A few dressed operators in place of all of T1 and T2: 10 electrons in 7 orbitals of metaboric acid with its O1–B bond stretched to 2.35 Å

Metaboric acid (BHO₂, SMILES OB=O, with its heavy atoms numbered from the left), with its O1–B bond stretched from 1.30 to 2.35 Å. It lies in the xy plane. Bond lengths in Å: B–O3 1.20. We keep 10 electrons in 7 localized RHF/6-31G* orbitals, and freeze the other 12. Filled in the mean field: 1 = sp(O1), 2 = sp(O3), 3 = π(B–O3), 4 = pz(O1), 5 = σ(O1–B). Empty: 6 = σ*(O1–B), 7 = π*(B–O3).

H = Σ h_pq E_pq + ½ Σ (pq|rs)(E_pq E_rs − δ_qr E_ps), where E_pq = a_p†a_q + b_p†b_q, and a and b annihilate up and down electrons. Our bounds are for this finite model, defined by these rounded integrals, with h_pq = h_qp, (pq|rs) = (qp|rs) = (rs|pq) and all others zero. Repulsion integrals under 5 were replaced by their mean field. All energies are in millihartree.
h11 = −4721, h22 = −3764, h33 = −3470, h44 = −4227, h55 = −3821, h66 = −3574, h77 = −2834, h12 = −5, h13 = −6, h15 = −179, h16 = −87, h17 = 64, h25 = −36, h26 = 16, h35 = −9, h36 = 27, h37 = 289, h56 = −627, h67 = 39
(11|11) = 888, (11|22) = 140, (11|33) = 160, (11|44) = 726, (11|55) = 521, (11|66) = 483, (11|77) = 207, (22|22) = 875, (22|33) = 626, (22|44) = 139, (22|55) = 187, (22|66) = 222, (22|77) = 426, (33|33) = 642, (33|44) = 159, (33|55) = 225, (33|66) = 267, (33|77) = 470, (44|44) = 772, (44|55) = 512, (44|66) = 468, (44|77) = 204, (55|55) = 513, (55|66) = 490, (55|77) = 301, (66|66) = 504, (66|77) = 352, (77|77) = 476
(14|14) = 112, (15|15) = 56, (16|16) = 51, (23|23) = 61, (26|26) = 8, (27|27) = 34, (36|36) = 6, (37|37) = 118, (45|45) = 25, (46|46) = 19, (56|56) = 186, (57|57) = 23, (67|67) = 37
(11|16) = −10, (11|17) = −29, (11|25) = 16, (11|26) = 22, (11|35) = 5, (11|37) = 25, (11|56) = 223, (11|67) = −15, (22|16) = 11, (22|17) = 5, (22|26) = −62, (22|36) = −10, (22|37) = −187, (22|56) = −53, (22|67) = 9, (33|15) = 5, (33|16) = 15, (33|17) = 6, (33|25) = −5, (33|26) = −32, (33|36) = −7, (33|37) = −133, (33|56) = −73, (33|67) = 8, (44|15) = 12, (44|17) = −20, (44|25) = 15, (44|26) = 21, (44|37) = 24, (44|56) = 212, (44|67) = −10, (55|15) = 35, (55|16) = 30, (55|17) = −9, (55|25) = 7, (55|26) = 19, (55|37) = 44, (55|56) = 82, (55|67) = −6, (66|15) = 23, (66|16) = 26, (66|17) = −7, (66|26) = 17, (66|37) = 51, (66|56) = 33, (77|15) = 10, (77|16) = 21, (77|17) = 5, (77|25) = −8, (77|26) = −8, (77|56) = −102, (77|57) = 7
(14|45) = 14, (14|46) = 8, (15|16) = 52, (15|56) = 5, (15|67) = −5, (17|56) = −12, (23|27) = −41, (25|56) = 13, (26|37) = 22, (26|56) = 6, (27|36) = 5, (27|57) = −9, (27|67) = 9, (35|57) = 8, (35|67) = −10, (36|37) = 5, (36|57) = −10, (36|67) = 13, (37|56) = −20, (45|46) = 20, (56|67) = −5, (57|67) = −28

Can we bound the energy E of the lowest singlet to within 0.4 with a few well-chosen sums of cubic operators? The variational 2-RDM (two-electron reduced density matrix) lower bound, or bootstrap, is a semidefinite program. Its unknowns are the one- and two-body moments (expectation values), and it minimizes ⟨H⟩ under conditions that the true state meets. The moments that it finds, the minimizer, need not be those of any state. They can be taken real, and averaged over spin rotations and the changes of orbitals' signs that leave H unchanged. We start with the sum rules ⟨N⟩ = 10, ⟨E_pq N⟩ = 10⟨E_pq⟩ and ⟨S²⟩ = 0, and with ⟨O†O⟩ ≥ 0 for every O that removes two electrons (the P condition), adds two (Q) or moves one (G). The three-index conditions T1 and T2 are large, so we impose them only on a few chosen operators, such as eigenvectors of their matrices at the current minimizer. Each can give a separate inequality, or a row of a small matrix, which covers their combinations too. At each step we try further conditions, shortlist them by their results, and from that list keep the cheapest that meets the target, or else the cheapest that gains at least two thirds as much as the best.

For orbital 1, say, α1 = a1†a1, β1 = b1†b1, α1′ = 1 − α1, n1 = E11, m1 = 2 − n1, S1 is its spin, and z1 and d1 project on zero and double occupation. A configuration lists the number of electrons in each orbital. The upper bound comes from a trial state, here the lowest singlet eigenvector, at −23335.001. Its main configurations, with their weights rounded down, are 2222200 84.4%, 2222020 12.0%, 2202202 1.3%, 1222120 0.56%, 2222110 0.40%, 2212111 0.36%. Numbers are computed in floating point unless they are called proved. Proved bounds are rounded outwards. Unproved energies and gains can be off by 1 in their last digit, as we round them so that they add up. Working uses the printed numbers, an expectation value given without working uses the unrounded moments, and a 0 may be a small number rounded.

Step 1. P, Q and G give −23336.788, which leaves a gap of 1.787. We show a few of the moments, rounded, in units of 10⁻⁴. We mostly pick ones that differ a lot from the trial state's, or that a test below depends on.
moment | meaning | trial state | minimizer
m3m5 | holes in π(B–O3) times holes in σ(O1–B) | 120 | 221
m3n7 | holes in π(B–O3) times electrons in π*(B–O3) | 671 | 759
m5n7 | holes in σ(O1–B) times electrons in π*(B–O3) | 133 | 243
n6n7 | electrons in σ*(O1–B) times electrons in π*(B–O3) | 137 | 243
S6·S7 | spin correlation of σ*(O1–B) and π*(B–O3) | −27 | −9
E73² | a pair from π(B–O3) to π*(B–O3) | −2427 | −2537
E75² | a pair from σ(O1–B) to π*(B–O3) | −165 | −533
Against the trial state, the minimizer changes the terms of H that move no electrons by +2.79. Among the others, it saves most on moving a pair from π(B–O3) to π*(B–O3) (−1.30), then a pair from σ(O1–B) to π*(B–O3) (−0.85), then two electrons from π(B–O3) and σ(O1–B) to σ*(O1–B) and π*(B–O3) (−0.68).

Erdahl's T1 condition is ⟨O†O + OO†⟩ ≥ 0 for any sum O of products of three annihilators. The three-body terms cancel. T2 is like T1, but for products of a creator followed by two annihilators.
We count one eigenvector for each spin multiplet, and mark the quartets with a star. T1's lowest eigenvalues are −50, −45, −36, −31, −13, −12, −9.8, −7.6, −4.9. T2's lowest eigenvalues are −90, −76, −68, −68, −57, −55, −50*, −50, −46. The lowest eigenvector of T2 begins 0.63 a7†b7a6 − 0.33 a7†b7a5 − 0.31 a7†a7b6 + 0.31 b7†b7b6 − 0.23 a6†b6a6. These terms carry 75% of its weight, and on their own give ⟨O†O + OO†⟩ = 76, so the small terms are what makes it negative.

To find the numbered tests, we scan thousands of simple three-index inequalities at the minimizer, and pick a few that it breaks, favouring short ones with a large estimated gain.

(1) This tests the amplitude for moving two electrons from π(B–O3) and σ*(O1–B) to σ(O1–B) and π*(B–O3) with the T2 operators u = E67a3, v = E53a3 and w = E57a7, writing (u,v) for ⟨u†v + vu†⟩.
(u,u) = ⟨n7 + ½ m3n6 − ½ m3n7 − ½ n6n7 − 2 S6·S7⟩ = 421 + ½(218) − ½(759) − ½(243) − 2(−9) = 47
(v,v) = ⟨½ m5 + z3 − ½ m3m5⟩ = ½(2605) + 167 − ½(221) = 1359
(w,w) = ⟨1 − ½ m5 − n7 + d7 + ½ m5n7⟩ = 10000 − ½(2605) − 421 + 194 + ½(243) = 8592
(u,v) = ⟨½ E53E76⟩ = ½(716) = 358
(u,w) = ⟨−½ E63E75 − ½ E73E65⟩ = −½(1106) − ½(330) = −718
(v,w) = ⟨½ E73²⟩ = ½(−2537) = −1268.5
For O = 16u − 3v + w, (O,O) = 256(47) + 9(1359) + 8592 − 96(358) + 32(−718) − 6(−1268.5) = −16878, which is impossible. The trial state gives 8136.

T2′ extends T2 by letting each of its two squares add its own single annihilators, on any of the same orbitals, to O. Three sets in braces give the orbitals for each of O's three factors. Eigenvectors halfway to the trial state are taken at the mean of its moments and the minimizer's. Hastings's perturbative operators are [T, a_p] for empty p and [T†, a_p] for filled p, where T = ½ Σ (pi|qj) E_pi E_qj/(ε_i + ε_j − ε_p − ε_q), over filled i, j and empty p, q, has the double excitations of first-order perturbation theory, and ε is the diagonal of the Fock matrix.
A condition's cost is its number of Lagrange multipliers: one for an equation or inequality, and r(r + 1)/2 for each spin block with r rows, which makes 3724 for P, Q and G. Its gain is the rise in the bound when we add it and solve again.
To search for good orbitals for a type of condition, we estimate the gains of many choices, solve with up to three of the most promising, and list the best. Other candidates may just take the orbitals of a numbered test. In all we solve with 13 conditions, and list 12.
condition | cost | gain
(1) with any coefficients | 6 | 0.338
7 lowest T1 eigenvectors as separate inequalities | 7 | 0.778
7 lowest T2 eigenvectors as separate inequalities | 7 | 0.862
13 lowest T1 eigenvectors as separate inequalities | 13 | 0.778
14 lowest T2 eigenvectors as separate inequalities | 14 | 0.880
7 lowest T2 eigenvectors as one matrix | 22 | 0.895
7 lowest T2 eigenvectors halfway to the trial state as one matrix | 22 | 1.063
7 lowest T1 eigenvectors as one matrix | 28 | 0.830
7 lowest T1 eigenvectors halfway to the trial state as one matrix | 28 | 0.986
T2 on {5,6,7}†{7}{3,5,7} | 141 | 0.583
T2′ on the commutators [H, a_p] | 231 | 0.000
T2′ on the perturbative operators | 231 | 0.000
We keep the 7 lowest T2 eigenvectors as separate inequalities, and the gap falls to 0.925.

Step 2.
moment | meaning | trial state | minimizer
m3n6 | holes in π(B–O3) times electrons in σ*(O1–B) | 133 | 81
S5·S7 | spin correlation of σ(O1–B) and π*(B–O3) | −10 | 1
E65² | a pair from σ(O1–B) to σ*(O1–B) | −6496 | −6529
E73² | a pair from π(B–O3) to π*(B–O3) | −2427 | −2469
E76² | a pair from σ*(O1–B) to π*(B–O3) | 61 | 128

T1's lowest eigenvalues are −12, −10, −9.3, −7.1, −6.1, −4.4, −3.5, −2.2, −2.0. T2's lowest eigenvalues are −20, −20, −19, −18, −17, −16, −14, −14, −13*.

(2) This tests the amplitude for moving a pair from σ*(O1–B) to π*(B–O3) with the T2 operators u = b6†a3a7, v = b7†a6a7 and w = b7†a3a6.
(u,u) = ⟨α3β6′α7 + α3′β6α7′⟩ = ⟨½ n7 + ¼ m3n6 − ¼ m3n7 − ¼ n6n7 + ⅓ S3·S6 + ⅓ S3·S7 + ⅓ S6·S7⟩ = ½(383) + ¼(81) − ¼(688) − ¼(103) + ⅓(−3) + ⅓(−17) + ⅓(−20) ≈ 0.7
(v,v) = ⟨α6α7β7′ + α6′α7′β7⟩ = ⟨½ n7 − d7 + ⅔ S6·S7⟩ = ½(383) − 167 + ⅔(−20) ≈ 11.2
(w,w) = ⟨α3α6β7′ + α3′α6′β7⟩ = ⟨½ n6 − ¼ m3n6 + ¼ m3n7 − ¼ n6n7 + ⅓ S3·S6 + ⅓ S3·S7 + ⅓ S6·S7⟩ = ½(2710) − ¼(81) + ¼(688) − ¼(103) + ⅓(−3) + ⅓(−17) + ⅓(−20) ≈ 1468
(u,v) = ⟨−a6†b6†b7a3⟩ = ⟨−½ E63E67⟩ = −½(4) = −2
(u,w) = ⟨−a7†b7†b6a6⟩ = ⟨−½ E76²⟩ = −½(128) = −64
(v,w) = ⟨−a7†a3α6 + a7†a3β7⟩ = ⟨½ E73n7 − ⅙ E73n6 + ⅙ E63E76⟩ = ½(−83) − ⅙(109) + ⅙(−92) = −75
For O = 15u + 7v + w, (O,O) = 225(0.7) + 49(11.2) + 1468 + 210(−2) + 30(−64) + 14(−75) ≈ −1216, which is impossible. The trial state gives 2006. Mixing in 1216/3222 ≈ 38% of the trial state would repair it, so alone it can close at most that much of the gap.

We solve with 11 conditions, and list 10.
condition | cost | gain
lowest T1 eigenvector | 1 | 0.034
(2) alone | 1 | 0.007
7 lowest T1 eigenvectors as separate inequalities | 7 | 0.109
7 lowest T2 eigenvectors as separate inequalities | 7 | 0.176
7 lowest T2 eigenvectors halfway to the trial state as one matrix | 22 | 0.225
7 lowest T1 eigenvectors as one matrix | 28 | 0.227
7 lowest T2 eigenvectors as one matrix | 28 | 0.220
12 lowest T1 eigenvectors as one matrix | 78 | 0.264
T2 on {5,6,7}†{3,7}{3,7} | 84 | 0.064
7 lowest T2 eigenvectors in one matrix with those kept | 92 | 0.311
We keep the 7 lowest T2 eigenvectors halfway to the trial state as one matrix, and the gap falls to 0.700.

Step 3.
moment | meaning | trial state | minimizer
m3n6 | holes in π(B–O3) times electrons in σ*(O1–B) | 133 | 109
m3n7 | holes in π(B–O3) times electrons in π*(B–O3) | 671 | 691
m5n7 | holes in σ(O1–B) times electrons in π*(B–O3) | 133 | 113
S3·S6 | spin correlation of π(B–O3) and σ*(O1–B) | −10 | −2
E73E65 | electrons from π(B–O3) to π*(B–O3) and from σ(O1–B) to σ*(O1–B) | 296 | 399

T1's lowest eigenvalues are −14, −13, −10, −7.3, −6.2, −4.4, −3.3, −1.6, −1.2. T2's lowest eigenvalues are −25, −23, −21, −18, −17, −16*, −16, −14, −14*. The lowest eigenvector of T2 begins 0.34 a3†a6b5 − 0.29 a6†b6a6 + 0.22 a7†b7a6 − 0.22 a7†a7b6 − 0.22 a6†a7b6. These terms carry 34% of its weight, and on their own give ⟨O†O + OO†⟩ = 135.

(3) This tests the amplitude for moving two electrons from σ(O1–B) to π(B–O3) and π*(B–O3) with the T2 operators u = b5†a3a7, v = b3†a3a5 and w = b3†a2a3.
(u,u) = ⟨α3β5′α7 + α3′β5α7′⟩ = ⟨½ m3 − ¼ m3m5 − ¼ m3n7 + ¼ m5n7 + ⅓ S3·S5 + ⅓ S3·S7 + ⅓ S5·S7⟩ = ½(373) − ¼(103) − ¼(691) + ¼(113) + ⅓(−30) + ⅓(−14) + ⅓(−6) ≈ −0.4, which is already impossible
(v,v) = ⟨α3β3′α5 + α3′β3α5′⟩ = ⟨½ m3 − z3 + ⅔ S3·S5⟩ = ½(373) − 155 + ⅔(−30) = 11.5
(w,w) = ⟨α2α3β3′ + α2′α3′β3⟩ = ⟨½ m3 − z3 + ⅔ S2·S3⟩ = ½(373) − 155 + ⅔(−1) ≈ 31
(u,v) = ⟨−a7†b3†b5a5⟩ = ⟨−½ E35E75⟩ = −½(11) = −5.5
(u,w) = ⟨a7†b3†b5a2⟩ = ⟨⅙ E32E75 + ⅓ E72E35⟩ = ⅙(−4) + ⅓(−13) = −5
(v,w) = ⟨a5†a2α3′ − a5†a2β3′⟩ = ⟨−⅙ E52m3 + ⅓ E53E32⟩ = −⅙(12) + ⅓(−15) = −7
For O = 4u + 2v + w, (O,O) = 16(−0.4) + 4(11.5) + 31 + 16(−5.5) + 8(−5) + 4(−7) ≈ −85, which is impossible. The trial state gives 82.

We solve with 13 conditions, and list 11.
condition | cost | gain
(3) with any coefficients | 6 | 0.016
7 lowest T1 eigenvectors as separate inequalities | 7 | 0.117
7 lowest T2 eigenvectors as separate inequalities | 7 | 0.135
12 lowest T1 eigenvectors as separate inequalities | 12 | 0.117
14 lowest T2 eigenvectors as separate inequalities | 14 | 0.154
7 lowest T2 eigenvectors as one matrix | 22 | 0.171
7 lowest T1 eigenvectors as one matrix | 28 | 0.165
7 lowest T1 eigenvectors halfway to the trial state as one matrix | 28 | 0.181
T2 on {3,5,6}†{3}{6,7} | 99 | 0.027
7 lowest T2 eigenvectors in one matrix with those kept | 177 | 0.264
T2′ on the commutators [H, a_p] | 231 | 0.000
We keep the 7 lowest T1 eigenvectors halfway to the trial state as one matrix, and the gap falls to 0.519.

Step 4.
moment | meaning | trial state | minimizer
m3m5 | holes in π(B–O3) times holes in σ(O1–B) | 120 | 78
m3n6 | holes in π(B–O3) times electrons in σ*(O1–B) | 133 | 92
m5n7 | holes in σ(O1–B) times electrons in π*(B–O3) | 133 | 98
E75² | a pair from σ(O1–B) to π*(B–O3) | −165 | −288
E73E65 | electrons from π(B–O3) to π*(B–O3) and from σ(O1–B) to σ*(O1–B) | 296 | 385
Against the trial state, the minimizer changes the terms of H that move no electrons by +1.02. Among the others, it saves most on moving two electrons from π(B–O3) and σ(O1–B) to σ*(O1–B) and π*(B–O3) (−0.48), then a pair from σ(O1–B) to π*(B–O3) (−0.28), then an electron from σ(O1–B) to σ*(O1–B) (−0.23).

T1's lowest eigenvalues are −5.0, −3.4, −2.3, −1.5, −0.8, −0.5. T2's lowest eigenvalues are −11, −11, −9.8, −8.9, −7.7, −7.5, −7.3, −6.7, −6.4*. The lowest eigenvector of T2 begins 0.34 b7†b7b3 + 0.32 a7†a7b3 + 0.22 b6†b7b3 + 0.20 a3†a6b5 − 0.19 a5†b7a2. These terms carry 34% of its weight, and on their own give ⟨O†O + OO†⟩ = 84.

condition | cost | gain
lowest T1 eigenvector | 1 | 0.036
6 lowest T1 eigenvectors as separate inequalities | 6 | 0.050
7 lowest T2 eigenvectors as separate inequalities | 7 | 0.110
6 lowest T1 eigenvectors as one matrix | 21 | 0.070
7 lowest T2 eigenvectors halfway to the trial state as one matrix | 22 | 0.189
7 lowest T2 eigenvectors as one matrix | 28 | 0.142
6 lowest T1 eigenvectors in one matrix with those kept | 91 | 0.088
T2 on {3,5}†{3,6}{3,7} | 126 | 0.000
7 lowest T2 eigenvectors in one matrix with those kept | 193 | 0.195
We keep the 7 lowest T2 eigenvectors halfway to the trial state as one matrix, and the gap falls to 0.330.

These four additions cost 79, and meet the target. Leaving out each addition in turn would lose 0.025, 0.357, 0.064 and 0.189. So step 3's addition, the costliest that the target can spare, could now be dropped, which would save 28 and leave a gap of 0.394. For comparison, P, Q and G would leave 0.489 with all of T1 at a cost of 6958, or 0.011 with all of T2′ at a cost of 74781.

For the conditions that we kept, the Lagrange multipliers write H as a constant plus terms with nonnegative expectation values (a sum-of-squares certificate, too long to print). Rounding them and the trial state, checking in exact arithmetic and rounding the result outwards proves −23335.332 ≤ E ≤ −23335.001.
Evaluating the certificate in the trial state shows where the remaining gap is, rounded so as to add up: 0.011 in P, 0.050 in Q, 0.150 in G, 0.026 in step 1's addition, 0.031 in step 2's addition, 0.025 in step 3's addition and 0.037 in step 4's addition.